Bottom of the lowest band, from local energies, in a tetragonal lattice with space group P4₂/nmc

A particle in the infinite continuum has H = −∇² + V, where

V = −0.8 C₁ − 0.3 C₂
C₁ = sin x sin z − sin y sin z
C₂ = sin x sin 2z + sin y sin 2z

The coordinates are the phases bᵢ·r of the cell's reciprocal basis, so ∇² = ∂x² + ∂y² + 0.75∂z², with energies in units of ħ²b₁²/2m. Reciprocal vectors G = (h, j, l) have integer entries, and |G|² = h² + j² + 0.75l². Bound the least energy E₀, which is measured from V's mean.

Bounds are rounded outwards (lower ones down, upper ones up). Percentages come from the printed numbers.

Term by term V ≥ −(0.8×2 + 0.3×2) = −2.2, and subdividing the cell proves V ≥ v = −1.61. To improve on E₀ ≥ −1.61, write H = (∇ + ∇S)†·(∇ + ∇S) + ε, with S real and periodic. Here ε = V + ∇²S − |∇S|² is the local energy of exp(−S). The first term is nonnegative and annihilates exp(−S), so min ε ≤ E₀ ≤ max ε (Barta).

Build S from C₁ and C₂. Each symmetrized wave C below has −∇²C = tC, so its coefficient in ∇Cᵢ·∇Cⱼ is that in CᵢCⱼ times (tᵢ + tⱼ − t)/2.

wave | t | size at most
C₁ | 1.75 | 2
C₂ | 4 | 2
C₃ = sin x sin y | 2 | 1
C₄ = cos 2z | 3 | 1
C₅ = cos 2x + cos 2y | 4 | 2
C₆ = cos 2x cos z − cos 2y cos z | 4.75 | 2
C₇ = sin x sin y cos 2z | 5 | 1
C₈ = cos 2x cos 2z + cos 2y cos 2z | 7 | 2
C₉ = cos 2x cos 3z − cos 2y cos 3z | 10.75 | 2
C₁₀ = cos 4z | 12 | 1
C₁₁ = sin x sin y cos 4z | 14 | 1
C₁₂ = cos 2x cos 4z + cos 2y cos 4z | 16 | 2

C₁² = 1/2 − C₃ − (1/2) C₄ − (1/4) C₅ + C₇ + (1/4) C₈, so |∇C₁|² = 7/8 − (3/4) C₃ − (1/8) C₄ + (1/16) C₅ − (3/4) C₇ − (7/16) C₈
C₁C₂ = −(1/4) C₆ + (1/4) C₉, so ∇C₁·∇C₂ = −(1/8) C₆ − (5/8) C₉
C₂² = 1/2 + C₃ − (1/4) C₅ − (1/2) C₁₀ − C₁₁ + (1/4) C₁₂, so |∇C₂|² = 2 + 3 C₃ − (1/2) C₅ + C₁₀ + 3 C₁₁ − C₁₂

For S = s₁C₁ + s₂C₂, ε has mean −0.875 s₁² − 2 s₂², and its terms include C₁ times −0.8 − 1.75 s₁ and C₂ times −0.3 − 4 s₂.

The coefficients −16/35 and −0.075 would make ∇²S cancel V. Tuned for a term-by-term estimate, S = −0.45 C₁ − 0.075 C₂ gives
ε = −0.1884375 − 0.0125 C₁ + 0.135 C₃ + 0.0253125 C₄ − 0.00984375 C₅ + 0.0084375 C₆ + 0.151875 C₇ + 0.08859375 C₈ + 0.0421875 C₉ − 0.005625 C₁₀ − 0.016875 C₁₁ + 0.005625 C₁₂.
The waves add up to at most 0.6691 in size, so E₀ ≥ −0.858.

Tuned for the true minimum, S = −0.36 C₁ − 0.077 C₂ gives
ε = −0.125258 − 0.17 C₁ + 0.008 C₂ + 0.079413 C₃ + 0.0162 C₄ − 0.0051355 C₅ + 0.00693 C₆ + 0.0972 C₇ + 0.0567 C₈ + 0.03465 C₉ − 0.005929 C₁₀ − 0.017787 C₁₁ + 0.005929 C₁₂.
Subdivision proves −0.464 ≤ ε ≤ 0.35 everywhere.

Since min ε is concave in S, it can be maximized numerically, and then proved by subdivision. The listed waves join S in order of their terms' sizes in the last ε above. The shortfall is measured from the upper end of −0.198665 ≤ E₀ ≤ −0.198664, which Ritz's method and a Schur complement give in 650 fully symmetric functions (the ground state is positive, so it has that symmetry).

waves in S | rounded coefficients of C₁, C₂ | E₀ ≥ | relative shortfall | time
C₁ and C₂ | −0.35, −0.077 | −0.463 | 133% | 30 ms
+ C₇, C₈ | −0.42, −0.057 | −0.331 | 67% | 0.1 s
+ C₃, C₉, C₁₁ | −0.45, −0.069 | −0.252 | 27% | 2.0 s
+ C₄, C₅, C₆, C₁₀, C₁₂ | −0.44, −0.070 | −0.242 | 22% | 0.6 s
+ 12 more from the previous row's ε | −0.45, −0.073 | −0.2068 | 4.1% | 0.8 s
+ 24 more from the previous row's ε | −0.46, −0.073 | −0.19957 | 0.46% | 2.0 s

The dual of the first row minimizes the energy over densities subject only to the uncertainty relation ⟨−∇²⟩ ≥ (49/64) ⟨C₁⟩²/⟨7/8 − (3/4) C₃ − (1/8) C₄ + (1/16) C₅ − (3/4) C₇ − (7/16) C₈⟩ and those for other mixtures of C₁ and C₂. These means are uncertified:

mean of | relaxed density | ground state
C₁ | 0.95 | 0.48
C₂ | 0 | 0.057
−∇² | 0.29 | 0.20

Second-order perturbation theory gives −0.8²×(1/2)/1.75 − 0.3²×(1/2)/4 ≈ −0.1941, which is provably too high, by about 2.3% of |E₀|.